Temple's bound for an excited level of H₇⁶⁺ as a piece of the square lattice

Nuclei 1–7, each of charge 1, are fixed in the xy plane at (0,0), (0,1), (0,2), (1,0), (1,1), (1,2) and (2,1), in units of 4. An electron in ℝ³, at distances r₁, …, r₇ from them, has H = −½Δ − 1/r₁ − … − 1/r₇ in atomic units. We enclose the lowest level E that transforms like y under C₂v, about the centroid, from a trial function's mean ⟨H⟩ and variance σ².

Bounds are rounded outwards (lower ones down, upper ones up), and gaps come from the printed numbers. Each basis's ⟨H⟩ and Eckart's numerator are rounded up, and ρ and Eckart's denominator down.

The point group C₂v makes the sites within {1,3} and {4,6} equivalent. The distances, which the sums use unrounded, are
site | to 1 | to 2 | to 3 | to 4 | to 5 | to 6 | to 7 | others' charge/distance, summed
1 | 0 | 4 | 8 | 4 | 5.66 | 8.94 | 8.94 | 1.03
2 | 4 | 0 | 4 | 5.66 | 4 | 5.66 | 8 | 1.23
4 | 4 | 5.66 | 8.94 | 0 | 4 | 8 | 5.66 | 1.09
5 | 5.66 | 4 | 5.66 | 4 | 0 | 4 | 4 | 1.35
7 | 8.94 | 8 | 8.94 | 5.66 | 4 | 5.66 | 0 | 0.952

All trial functions below have E's symmetry. If ρ is at most the next level of that symmetry, then ⟨(H−E)(H−ρ)⟩ ≥ 0, so E ≥ ⟨H⟩ − σ²/(ρ − ⟨H⟩) once ⟨H⟩ < ρ. Birman–Schwinger with N Sturmian shells on each of the 7 sites and a bounded tail certifies these floors under the first three such levels:
N | lowest | second | third | time
2 | −4.51 | −4.50 | −3.15 | 30 ms
4 | −2.44 | −2.43 | −1.70 | 30 ms
6 | −1.87 | −1.83 | −1.41 | 70 ms
8 | −1.72 | −1.63 | −1.32 | 0.2 s
12 | −1.667 | −1.544 | −1.270 | 2.8 s
So take ρ = −1.55.

As a first trial function u, add up
5e^(−0.3rᵢ²) + 5e^(−2rᵢ²) for i = 1, and its negative for i = 3;
e^(−0.06rᵢ²) + 10e^(−0.3rᵢ²) + 10e^(−2rᵢ²) for i = 4, and its negative for i = 6.
With T = −½Δ and V = T − H, normalized u has ⟨T⟩ = 0.4619, ⟨V⟩ = 2.0546, ‖Tu‖² = 0.775, 2⟨Tu,Vu⟩ = 3.019 and ⟨V²⟩ = 5.058. So ⟨H⟩ is in [−1.5928, −1.5927] and σ² = ‖Hu‖² − ⟨H⟩² ≈ 0.775 − 3.019 + 5.058 − 2.537, from unrounded integrals, is at most 0.278, which gives E ≥ −1.5928 − 0.278/0.0427 ≥ −8.11.

Now give each site Gaussians with exponents 0.006×2.5ʲ, j = 0–32 for s, 0–16 for p, 0–7 for d and 2–5 for f, and keep their combinations of that symmetry; the interval integrals take 28 s. Temple uses the Ritz vector, and Lehmann's bound is Temple's maximized over the basis, which grows in j or in angular momentum, whichever gives the smaller σ². The split is the percentage of σ² within 0.15 of a site, from 0.15 to 1.5, and beyond 1.5 (uncertified).
basis | size | ⟨H⟩ | σ² ≤ | split | Temple | Lehmann | its gap/(−E)
s, j≤4 | 10 | −1.537 | 0.240 | 34/50/16 | none | none | –
sp, j≤4 | 45 | −1.599 | 0.170 | 38/52/10 | −5.07 | −4.68 | 186%
sp, j≤7 | 72 | −1.647 | 0.168 | 85/13/2 | −3.38 | −2.93 | 78%
sp, j≤11 | 108 | −1.649 | 0.0386 | 91/2/7 | −2.04 | −2.00 | 21%
sp, j≤16 | 153 | −1.6491 | 0.00696 | 53/7/40 | −1.720 | −1.715 | 4.0%
sp, j≤21 | 163 | −1.6491 | 0.00371 | 12/14/74 | −1.687 | −1.680 | 1.9%
spd, j≤21 | 235 | −1.65203 | 0.000792 | 49/9/42 | −1.6598 | −1.6589 | 0.42%
spdf, j≤21 | 291 | −1.65220 | 0.000392 | 94/1/5 | −1.6561 | −1.6560 | 0.23%
spdf, j≤26 | 301 | −1.652209 | 5.94×10⁻⁵ | 64/6/30 | −1.65280 | −1.65277 | 0.034%
spdf, j≤32 | 313 | −1.652209 | 2.48×10⁻⁵ | 12/15/73 | −1.65246 | −1.65243 | 0.013%
In the last row Temple's bound is 2.48×10⁻⁵/0.102 ≈ 0.00024 under ⟨H⟩, and beats the Sturmian floor −1.667.

Raising the top exponent from 1.4×10⁶ to 1.3×10⁸ divides σ² by 6.6 and lifts Temple's bound by 0.0033, while the unrounded ⟨H⟩ moves by less than 10⁻⁹. A missing cusp costs variance in proportion to (charge × ψ)² at the site. The best ψ has |ψ| = 0.16 at {1,3}, |ψ| < 0.0001 at {2}, |ψ| = 0.30 at {4,6}, |ψ| < 0.0001 at {5} and |ψ| < 0.0001 at {7}, which, counting every site, predicts shares of 22%, <1%, 78%, <1% and <1%; within 0.15 of the sites, the row spdf, j≤21 has 23%, <1%, 77%, <1% and <1%.

Leaving out some of the 313 functions moves the two unrounded bounds as follows:
left out | ⟨H⟩ rises by | Lehmann falls by
j>11 | 9.2×10⁻⁶ | 0.28
exponents up to 0.015 | 3.9×10⁻⁸ | 8.6×10⁻⁷
p | 0.0024 | 0.048
d | 0.0018 | 0.015
f | 0.00017 | 0.0029
those on {1,3} | 0.012 | 0.013
those on {2} | 0.00018 | 0.0029
those on {4,6} | 0.047 | 0.14
those on {5} | 0.00066 | 0.011
those on {7} | 3.7×10⁻⁶ | 7.7×10⁻⁵

The second level's floor from N = 6, −1.83, is under E itself and can't serve as ρ. With ρ = −1.63 from N = 8, Temple's last gap would be 0.0011 in place of 0.00024. Lehmann's method with two levels under ρ = −1.27 gives E ≥ −1.65227. Its floor for the second level of this symmetry, with the second Ritz value, puts that level in [−1.518581, −1.518523], which is [0.13362, 0.13375] above E. By Eckart's inequality, at most (⟨H⟩ − E)/(ρ − E) ≤ 6.1×10⁻⁵/0.102 ≤ 0.00060 of the last Ritz vector's squared norm lies outside the true state. Altogether −1.65227 ≤ E ≤ −1.652209.